Is there a gap in a qubit chain with the moves 001 ↔ 010 and 011 ↔ 101?

Each site of an infinite chain has the states |0⟩, |1⟩, and H = Σhᵢ, where hᵢ acts on 3 consecutive sites as 3P₁ + P₂ + P₃, with orthogonal projectors on
P₁: 3|001⟩ − 2|010⟩
P₂: 2|011⟩ − |101⟩
P₃: |111⟩
Bound Δ, the infimum of the positive spectrum over all finite defects and domain walls between zero-energy states.

All bounds are rounded outwards (lower ones down, upper ones up). The percentage width comes from the printed bounds, as does the percentage after “at least”, which is rounded down.

The moves conserve the count N(1). Up to period 3, the repeating pattern on which no term acts is 0.

Upper bounds. H maps a finite defect in such patterns only to other shapes and positions of it, and any positive level among these is at least Δ (z is the Bloch phase per step, tried at ±1). A search of hundreds of defects for low levels gave this example:
- …000 1 000… only hops, in steps of 1. On it 13H = 39 − 18z − 18z⁻¹. At z = 1 this is 3/13.

On 4 sites, h₁+h₂ splits the strings on which it acts into connected classes:
0001 0010 0100: [[27,−18,0], [−18,39,−18], [0,−18,12]]/13, eigenvalues 0, 21/13, 57/13
0011 0101: [[187,−116], [−116,73]]/65, characteristic polynomial 65x² − 260x + 3, eigenvalues 0.0116, 3.99
0110 1001 1010: [[52,0,−26], [0,135,−90], [−26,−90,73]]/65, characteristic polynomial x(65x² − 260x + 183), eigenvalues 0, 0.912, 3.09
0111 1011 1101: [[9,−2,0], [−2,5,−2], [0,−2,1]]/5, characteristic polynomial (x − 1)(25x² − 50x + 1), eigenvalues (5 − 2√6)/5, 1, (5 + 2√6)/5
1110: 1
1111: 2

On 5 sites, h₁+h₂+h₃ has these lowest classes:
00001 00010 00100 01000: [[27,−18,0,0], [−18,39,−18,0], [0,−18,39,−18], [0,0,−18,12]]/13, characteristic polynomial x(x − 3)(169x² − 1014x + 873), eigenvalues 0, (39 − 18√2)/13, 3, (39 + 18√2)/13
00011 00101 00110 01001 01010: [[187,−116,0,0,0], [−116,208,0,−90,0], [0,0,187,0,−116], [0,−90,0,195,−90], [0,0,−116,−90,133]]/65, eigenvalues 0.00912, 1.04, 2.93, 4.48, …
00111 01011 01101 10011 10101: [[252,−116,0,0,0], [−116,125,−26,0,0], [0,−26,65,0,−26], [0,0,0,187,−116], [0,0,−26,−116,86]]/65, eigenvalues 0.0175, 0.651, 1.32, 4.06, …
01100 10001 10010 10100: [[52,0,0,−26], [0,135,−90,0], [0,−90,195,−90], [−26,0,−90,73]]/65, characteristic polynomial x(845x³ − 5915x² + 10899x − 5517), eigenvalues 0, 0.853, 1.74, 4.41
01110 10110 11001 11010: [[117,−26,0,0], [−26,65,0,−26], [0,0,135,−90], [0,−26,−90,73]]/65, characteristic polynomial 325x⁴ − 1950x³ + 3528x² − 1882x + 27, eigenvalues 0.0148, 0.926, 1.97, 3.09
01111 10111 11011 11101: [[14,−2,0,0], [−2,10,−2,0], [0,−2,5,−2], [0,0,−2,6]]/5, characteristic polynomial (x − 2)(25x³ − 125x² + 172x − 64), eigenvalues 0.608, 1.41, 2, 2.98
11100: 1

Lower bounds. Let εₘ be the least nonzero level of m consecutive terms with open ends. Terms more than 2 apart commute, so their products are ≥ 0, and ‖h‖ ≤ 3. Squaring the block and adding its translates, as Knabe did, then gives Δ ≥ (mεₘ − 2² × 3)/(m − 2), which no length below makes positive. More flexibly, a semidefinite program makes Σᵢⱼhᵢhⱼ/(m − |i − j|) − γΣhᵢ/m + Y⊗1 − 1⊗Y ≥ 0 on the block, where Y acts on the excited states of m − 1 terms, within each class of strings that they connect. Over all translates Y cancels and only distant products are missing, so H² ≥ γH and Δ ≥ γ.
m | largest matrix | εₘ ≥ | in the class of | unknowns in Y | γ | seconds
3 | 5 | 0.00912 | 00011 | 17 | fails (≈ −0.99) | 0.03
4 | 9 | 0.00810 | 000011 | 65 | fails (≈ −0.17) | 0.04
5 | 14 | 0.00766 | 0000011 | 219 | 0.0631 | 0.2
6 | 28 | 0.00746 | 00000011 | 749 | 0.113 | 0.4
7 | 48 | 0.00737 | 000000011 | 2561 | 0.143 | 5
8 | 90 | 0.00734 | 0000000011 | – | not run | 0.09
9 | 165 | 0.00732 | 00000000011 | – | not run | 0.2

What mattered at m = 6. Each version of that inequality is limited by a worst block state (uncertified), whose products at distance 0, 1, … add up to about the best γ, in units of its energy. With Y = 0 it has 14, 21, 24, 21, 15, 5% of its energy on successive terms, whereas Y forces equal shares.
version | % of its energy in the leading parts of h | products by distance | γ
Y = 0 | P₁: 57, P₂: 26, P₃: 17 | 2.144, −0.988, −1.836, 0.108, 0.038, 0.002 | none
no products beyond distance 2 | P₁: 76, P₂: 16, P₃: 8 | 2.529, −0.472, −2.323 | none
full | P₃: 40, P₁: 39, P₂: 21 | 1.790, −0.921, −0.905, 0.085, 0.050, 0.014 | 0.113

So 0.143 ≤ Δ ≤ 3/13, a width of 38% of the upper bound. The level ε₉ ≤ 0.00733, with 21, 63, 13, 3, <1, <1, ≈0, ≈0, ≈0% of its energy on successive terms, lies at least 94% below Δ: the ends put it inside the bulk gap.